Bounds on the magnetization curve of the spin-1/2 Heisenberg antiferromagnet on a 3/10-depleted square lattice, J = (1/3, 1, 1/4, 1/2)

Spins 1/2 sit on an infinite square lattice with 3/10 of its sites removed. Its 2D cell has seven sites (A1, A2, B1, B2, C, D1, D2), and B1(1,0) is B1 shifted by (1,0) cells. Each cell's nine bonds form four symmetry classes:
class 1, J₁ = 1/3: A1–B1, A1–B1(1,0), A2–B2, A2–B2(1,0) (making chains)
class 2, J₂ = 1: A1–C, A2–C(0,1) (making three-site paths)
class 3, J₃ = 1/4: B1–D1, B2–D2 (making dimers)
class 4, J₄ = 1/2: D1–D2 (making dimers)
H = Σ J Sᵢ·Sⱼ − h Σ Sᶻᵢ counts each bond once, with ħ = 1. Bound the ground-state energy per site e at every h ≥ 0, and the field h* at which all spins become polarized.

Decimal bounds and ranges are rounded outwards (lower ends down, upper ends up). Gaps and the trial energy's size come from the rounded bounds.

Let c₁, c₂, c₃, c₄ be the mean of ⟨S·S⟩ over each class, and m that of ⟨Sᶻ⟩, which by site letter is m = (2/7)m(A) + (2/7)m(B) + (1/7)m(C) + (2/7)m(D). Then e = (4/21)c₁ + (2/7)c₂ + (1/14)c₃ + (1/14)c₄ − hm. A piece with total spin T has Tᶻ ≤ T, so any rising line under its levels, plotted against T, is an operator inequality in Tᶻ. Averaged over the piece's symmetry copies, it holds for these means in any state. S₁, S₂, … are a piece's spins as listed, and a sum of spins shares its letter with its quantum number.

The bond A1–B1 has levels −3/4, 1/4 at T = 0, 1, so c₁ ≥ max[−3/4, m(A) + m(B) − 3/4].
The bond A1–C likewise gives c₂ ≥ max[−3/4, m(A) + m(C) − 3/4].
The bond B1–D1 likewise gives c₃ ≥ max[−3/4, m(B) + m(D) − 3/4].
The bond D1–D2 likewise gives c₄ ≥ max[−3/4, 2m(D) − 3/4].
(a) On the two-arm star {C, A1, A2(0,−1)}, K = S₂+S₃ and T = S₁+K give S₁·K = (1/2)T(T+1) − (1/2)K(K+1) − 3/8. Its lowest level for each T is −1, 1/2 at T = 1/2, 3/2, and Tᶻ averages to 2m(A) + m(C). So
  2c₂ ≥ max[−1, 3m(A) + (3/2)m(C) − 7/4].
(b) On the three-arm star {A1, B1, C, B1(1,0)}, K = S₂+S₃+S₄ and T = S₁+K give S₁·K = (1/2)T(T+1) − (1/2)K(K+1) − 3/8. Its lowest level for each T is −3/4, −5/4, 3/4 at T = 0, 1, 2, and Tᶻ averages to m(A) + 2m(B) + m(C). So
  2c₁ + c₂ ≥ max[−5/4, 2m(A) + 4m(B) + 2m(C) − 13/4].
(c) The two-arm star {A1, B1, B1(1,0)} has the levels of (a), and Tᶻ averages to m(A) + 2m(B). So
  2c₁ ≥ max[−1, (3/2)m(A) + 3m(B) − 7/4].
(d) The two-arm star {D1, B1, D2} has the levels of (a), and Tᶻ averages to m(B) + 2m(D). So
  c₃ + c₄ ≥ max[−1, (3/2)m(B) + 3m(D) − 7/4].

Minimizing e under these, with c₁ ≤ 1/4, c₂ ≤ 1/4, c₃ ≤ 1/4, c₄ ≤ 1/4, |m(A)| ≤ 1/2, |m(B)| ≤ 1/2, |m(C)| ≤ 1/2 and |m(D)| ≤ 1/2, gives a broken line:
h | optimal c₁, c₂, c₃, c₄ | optimal m(A), m(B), m(C), m(D) | e ≥
0 to 3/4 | −3/8, −1/2, −7/18, −11/18 | 1/12, 7/24, 1/6, 5/72 | −2/7 − (19/126)h
3/4 to 9/8 | −3/8, −1/2, 1/24, 1/4 | 1/12, 7/24, 1/6, 1/2 | −65/336 − (23/84)h
9/8 to 5/4 | −1/8, −1/2, 1/8, 1/4 | 1/4, 3/8, 0, 1/2 | −47/336 − (9/28)h
5/4 to 7/4 | 1/16, −1/2, 1/4, 1/4 | 1/4, 1/2, 0, 1/2 | −2/21 − (5/14)h
above 7/4 | 1/4, 1/4, 1/4, 1/4 | 1/2, 1/2, 1/2, 1/2 | 13/84 − (1/2)h
As e is concave in h, and its slope is at least −1/2, only the corners need proof, each by a positive combination of the inequalities:
  h = 0: e = (4/21)c₂ + (2/21)(2c₁ + c₂) + (1/14)(c₃ + c₄) ≥ −2/21 − 5/42 − 1/14 = −2/7
  h = 3/4: e = (1/14)(c₁ − m(A) − m(B)) + (3/28)(c₂ − m(A) − m(C)) + (1/14)(c₃ − m(B) − m(D)) + (1/14)(c₄ − 2m(D)) + (1/7)c₂ + (1/28)(2c₁ + c₂) + (1/84)(4c₁ − 3m(A) − 6m(B)) ≥ −3/56 − 9/112 − 3/56 − 3/56 − 1/14 − 5/112 − 1/24 = −67/168
  h = 9/8: e = (3/28)(−m(D)) + (1/14)(c₁ − m(A) − m(B)) + (9/56)(c₂ − m(A) − m(C)) + (1/14)(c₃ − m(B) − m(D)) + (1/14)(c₄ − 2m(D)) + (1/8)c₂ + (5/168)(4c₁ − 3m(A) − 6m(B)) ≥ −3/56 − 3/56 − 27/224 − 3/56 − 3/56 − 1/16 − 5/48 = −337/672
  h = 5/4: e = (1/7)(−m(D)) + (1/7)(c₂ − m(A) − m(C)) + (1/14)(c₃ − m(B) − m(D)) + (1/14)(c₄ − 2m(D)) + (2/21)c₂ + (1/84)(4c₂ − 6m(A) − 3m(C)) + (1/21)(4c₁ − 3m(A) − 6m(B)) ≥ −1/14 − 3/28 − 3/56 − 3/56 − 1/21 − 1/24 − 1/6 = −13/24
  h = 7/4: e = (1/7)(−m(B)) + (2/7)(−m(D)) + (1/7)(c₂ − m(A) − m(C)) + (1/14)(c₃ − m(B) − m(D)) + (1/14)(c₄ − 2m(D)) + (1/28)(4c₂ − 6m(A) − 3m(C)) + (1/21)(4c₁ − 3m(A) − 6m(B)) ≥ −1/14 − 1/7 − 3/28 − 3/56 − 3/56 − 1/8 − 1/6 = −121/168

Trial states give upper bounds. In the cone state the spins have azimuth 0° at A1, 180° at A2, 180° at B1, 0° at B2, 180° at C, 0° at D1, 180° at D2, advancing by 0° and 180° per cell along the axes, and one polar angle θ. So e ≤ −(13/84) sin²θ + (13/84) cos²θ − (1/2)h cos θ, which is least at cos θ = (21/26)h, up to 1.
State 1 has all spins up: c₁ = 1/4, c₂ = 1/4, c₃ = 1/4, c₄ = 1/4 and m = 1/2, so e ≤ 13/84 − (1/2)h.

The pieces are added one at a time below. Gaps are relative to 0.154, the size of the trial energy at h = 0. The last column is what the inequalities allow once e is at most the trial energy, before that is rounded.
h | e ≥ from bonds | with (a) | with (b) | with (c) | with (d) | e ≤ | gap | m over its saturated value
0 | −0.465 | −0.393 | −0.322 | −0.322 | −0.286 | −0.154 (cone) | 86% | ≤ 0.62
0.25 | −0.465 | −0.402 | −0.340 | −0.340 | −0.324 | −0.167 (cone) | 102% | ≤ 0.74
0.5 | −0.465 | −0.411 | −0.367 | −0.367 | −0.362 | −0.205 (cone) | 102% | ≤ 0.83
0.75 | −0.483 | −0.429 | −0.402 | −0.399 | −0.399 | −0.268 (cone) | 85% | ≤ 0.91
1 | −0.536 | −0.489 | −0.474 | −0.468 | −0.468 | −0.356 (cone) | 73% | 0.14 to 0.97
1.25 | −0.590 | −0.560 | −0.556 | −0.542 | −0.542 | −0.470 (state 1) | 47% | 0.29 to 1.00
1.5 | −0.667 | −0.643 | −0.643 | −0.631 | −0.631 | −0.595 (state 1) | 23% | 0.52 to 1.00

Above h = 7/4 the lower bound equals the polarized state's energy, so h* ≤ 7/4. The cone is lower than that state up to h = 26/21. Small tilts εu, with u = −4, −4, 1, 1, 6, 0, 0 on A1, A2, B1, B2, C, D1, D2, do better. As Σ(uᵢ − uⱼ)² is 100, 200, 2 and 0 by class, they change a cell's energy by ε²/2 times hΣSᵢuᵢ² − ΣJSᵢSⱼ(uᵢ − uⱼ)² = 35h − 1403/24, which is negative for h < 1403/840. So 1.670 ≤ h* ≤ 1.750.